Boundary terms in a cluster bound for the pair-hopping model on the simple hexagonal lattice at n = 1

Spin-½ electrons move on an infinite three-dimensional lattice. The bond vectors, in the lattice basis, are of two types:
  α: (1,0,0), (0,1,0), (1,1,0), with t = 1, W = −2
  β (between layers): (0,0,1), with t = 0.25, W = −0.12
Each site has eight bonds.

  H = Σ_bonds [−t T_ij − W P_ij] + Σ_sites U d_i,

with T_ij = Σ_σ (c†_iσ c_jσ + h.c.), n_i = n_i↑ + n_i↓, d_i = n_i↑ n_i↓ and P_ij = c†_i↑ c†_i↓ c_j↓ c_j↑ + h.c. Here U = 4. There is n = 1 electron per site, and e is the ground-state energy per site.

Take the cluster 001 010 011 021 111 121, with sites numbered 1 to 6 in that order. Sites are named by position, so 100 is the site at (1,0,0). Which equalities between the means of equivalent operators raise its lower bound on e most, once the weights of H's own terms are optimized?

Bounds are rounded outwards (lower ones down, upper ones up). Gaps and percentages come from the printed numbers.

Averaging a ground state over the lattice's symmetries keeps its energy and gives equivalent terms equal means. So if a cluster operator h has the same total coefficient, for each type of term, as one cell of H − μ Σ n_i, then e − μ = ⟨h⟩, which is at least the lowest level λ of h over all sectors of particle number and Sᶻ. Each bound has its own best μ, and a cluster's means refer to a mixture of the lowest states of h with the right density. The cluster has the bonds α 13 15 34 35 36 46 56, β 23. Equal weights give
  h = −(3/7)(T_13 + T_15 + T_34 + T_35 + T_36 + T_46 + T_56) − 0.25 T_23 + (2/3)(d_1 + d_2 + d_3 + d_4 + d_5 + d_6) + (6/7)(P_13 + P_15 + P_34 + P_35 + P_36 + P_46 + P_56) + 0.12 P_23 − μ[(1/6)(n_1 + n_2 + n_3 + n_4 + n_5 + n_6)],
and e ≥ −2.0418 at μ ≈ 3.11. The largest sector has 400 states. Some of the means that should agree are (uncertified)
  d_1 0.237, d_2 0.045, d_3 0.158, d_5 0.232;
  T_13 0.882, T_15 0.897, T_35 0.661, T_56 0.843;
  P_13 −0.013, P_15 −0.046, P_35 −0.020, P_56 −0.077;
  n_1 1.092, n_2 0.998, n_3 0.849, n_5 0.985.
The optimized weights, at μ = 2.12, round to
  h = −1.03(T_13 + T_34)/2 − 0.35(T_15 + T_46)/2 − 1.32(T_35 + T_36)/2 − 0.3 T_56 − 0.25 T_23 + 1.77(P_13 + P_34)/2 + 1.01(P_15 + P_46)/2 + 2.65(P_35 + P_36)/2 + 0.57 P_56 + 0.12 P_23 + 0.69(d_1 + d_4)/2 − 0.06 d_2 + 1.91 d_3 + 1.46(d_5 + d_6)/2 − 0.24(n_1 + n_4)/2 + 0.03 n_2 − 1.1 n_3 − 0.81(n_5 + n_6)/2.
With 0, 1, 2, … electrons the lowest levels are about 0.00, −2.11, −3.53, −3.69, −3.91, −3.933, −3.962, −3.955, −3.90, −3.52, −3.03, −1.90, −0.24. The proved minimum gives e ≥ −3.9616 + 2.12 = −1.8416. A separate certificate, not shown, has less rounded coefficients, and its own minimum over all particle numbers gives −1.8415.

Upper bounds come from trial states. Uncorrelated sites, filled at random so as to minimize just the on-site terms, have energy 0. A Hartree–Fock state in a tripled cell (local spins up to 0.31, hardly any net spin) gives e ≤ −0.7152. Separate rods holding 7/12 of the bonds, in matrix-product states of bond dimension 120, give e ≤ −0.8028. A gap is the distance from a lower bound to −0.8028, relative to the energy 0.8028 gained over the uncorrelated sites.

If operators F and G are equivalent in the lattice, a multiple of F − G may be added to h, and the best one forces ⟨F⟩ = ⟨G⟩. Below, operators are averaged over the permutations generated by (1 4)(5 6). We write S_i for the spin at i, X_ij = Σ_σ (c†_iσ c_jσ + h.c.) n_i,−σ, Y_ij = Σ_σ (c†_iσ c_jσ + h.c.)(n_i,−σ − n_j,−σ)², S_ij = ½ c†_i σ c_j + h.c. (σ being the Pauli matrices) and R_kij = c†_k↑ c†_k↓ (c_i↓ c_j↑ + c_j↓ c_i↑) + h.c. For the five types of operator whose means disagree most, among simple ones on up to three orbitals, imposing just the most violated relation gives
  n_5 T_12 − n_1 T_25, with mean 1.913: e ≥ −1.7855;
  T_12 − T_25, with mean 1.687: e ≥ −1.7834;
  n_3 T_12 − n_3 T_25, with mean 1.669: e ≥ −1.7844;
  n_5 T_24 − n_1 T_26, with mean 1.418: e ≥ −1.7868;
  Y_12 − Y_25, with mean 0.927: e ≥ −1.7943.
Each step below makes such trials and keeps the best, reoptimizing all coefficients. An arrow is a translation, and ~ another symmetry.
step | F | G | their sites | ⟨F⟩, ⟨G⟩ before | both after | lower bound | its rise as a share of the starting gap
1 | T_12 | T_25 | 001 010 ~ 010 111 | 0.878, −0.809 | −0.077 | −1.7834 | 5.6%
2 | R_135 | R_513 | 001 011 111 ~ 111 001 011 | 0.247, 0.120 | 0.178 | −1.7620 | 2.1%
3 | R_536 | R_315 | 111 011 121 ~ 011 001 111 | 0.197, 0.124 | 0.169 | −1.7513 | 1.0%
4 | n_5 T_46 | n_5 T_34 | 111 021 121 ~ 111 011 021 | 0.903, 0.822 | 0.851 | −1.7453 | 0.6%
5 | S_5·S_12 | S_5·S_26 | 111 001 010 ~ 111 010 121 | 0.078, −0.006 | 0.012 | −1.7440 | 0.1%
6 | R_256 | R_215 | 010 111 121 ~ 010 001 111 | 0.080, −0.119 | −0.016 | −1.7429 | 0.1%
7 | X_32 | X_23 | 011 010 ~ 010 011 | 0.328, 0.252 | 0.326 | −1.7422 | 0.1%
8 | n_2 T_15 | n_2 T_56 | 010 001 111 ~ 010 111 121 | 0.800, 0.718 | 0.749 | −1.7420 | 0.02%

Optimizing the weights of H's terms imposes 12 relations and gives −1.8415. Whole families add to that:
family | more relations | lower bound | share of that gap closed
+ R_kij | 15 | −1.7451 | 9.3%
+ S_k·S_ij | 15 | −1.7468 | 9.1%
+ n_k T_ij | 15 | −1.7490 | 8.9%
+ d_k T_ij | 15 | −1.7651 | 7.4%
+ X_ij | 11 | −1.7685 | 7.0%
+ T_ij | 1 | −1.7834 | 5.6%
+ n_k S_i·S_j | 15 | −1.7858 | 5.4%
+ d_k S_i·S_j | 15 | −1.7861 | 5.3%
+ Y_ij | 4 | −1.7892 | 5.0%
+ S_i·S_j | 4 | −1.8342 | 0.7%
+ n_i d_j | 11 | −1.8367 | 0.5%
+ n_k n_i n_j | 4 | −1.8387 | 0.3%
+ d_i d_j | 4 | −1.8388 | 0.3%
+ n_i n_j | 4 | −1.8399 | 0.2%
+ P_ij | 1 | −1.8408 | 0.1%
+ the families on up to two orbitals together | 40 | −1.7555 | 8.3%
+ the families on up to three orbitals together | 134 | −1.7085 | 13%
The first eight families' largest mismatches at the optimized weights are R_123 0.206 against R_523 −0.156; S_2·S_15 0.192 against S_2·S_56 −0.219; n_5 T_12 0.990 against n_1 T_25 −0.923; d_5 T_12 0.227 against d_1 T_25 −0.210; X_12 0.434 against X_52 −0.422; T_12 0.878 against T_25 −0.809; n_5 S_2·S_6 −0.025 against n_5 S_1·S_2 −0.154; d_5 S_2·S_6 0.006 against d_5 S_1·S_2 −0.053.
The last row took 15 s from a warm start, and the eight chosen relations reach 75% of its gain over their starting point.

The gap 0.9057 of the best bound splits among the terms of H by the difference of their uncertified means:
term | coefficient per site | mean in the bound | in the best trial state | part of the gap
d_i | 4 | 0.19504 | 0.15823 | −0.147
T_ij on α bonds | −3 | 0.76021 | 0.48474 | 0.826
P_ij on α bonds | 6 | −0.00741 | 0.00307 | 0.063
T_ij on β bonds | −0.25 | 0.66773 | 0.00000 | 0.167
P_ij on β bonds | 0.12 | 0.02850 | 0.00000 | −0.003

Result: −1.7085 ≤ e ≤ −0.8028, a gap of 113%. The lower bound comes from adding the families on up to three orbitals together, by a separate certificate that is not shown. The best mean-field energy found, −0.7152, is too high by 0.0876 to 0.9933.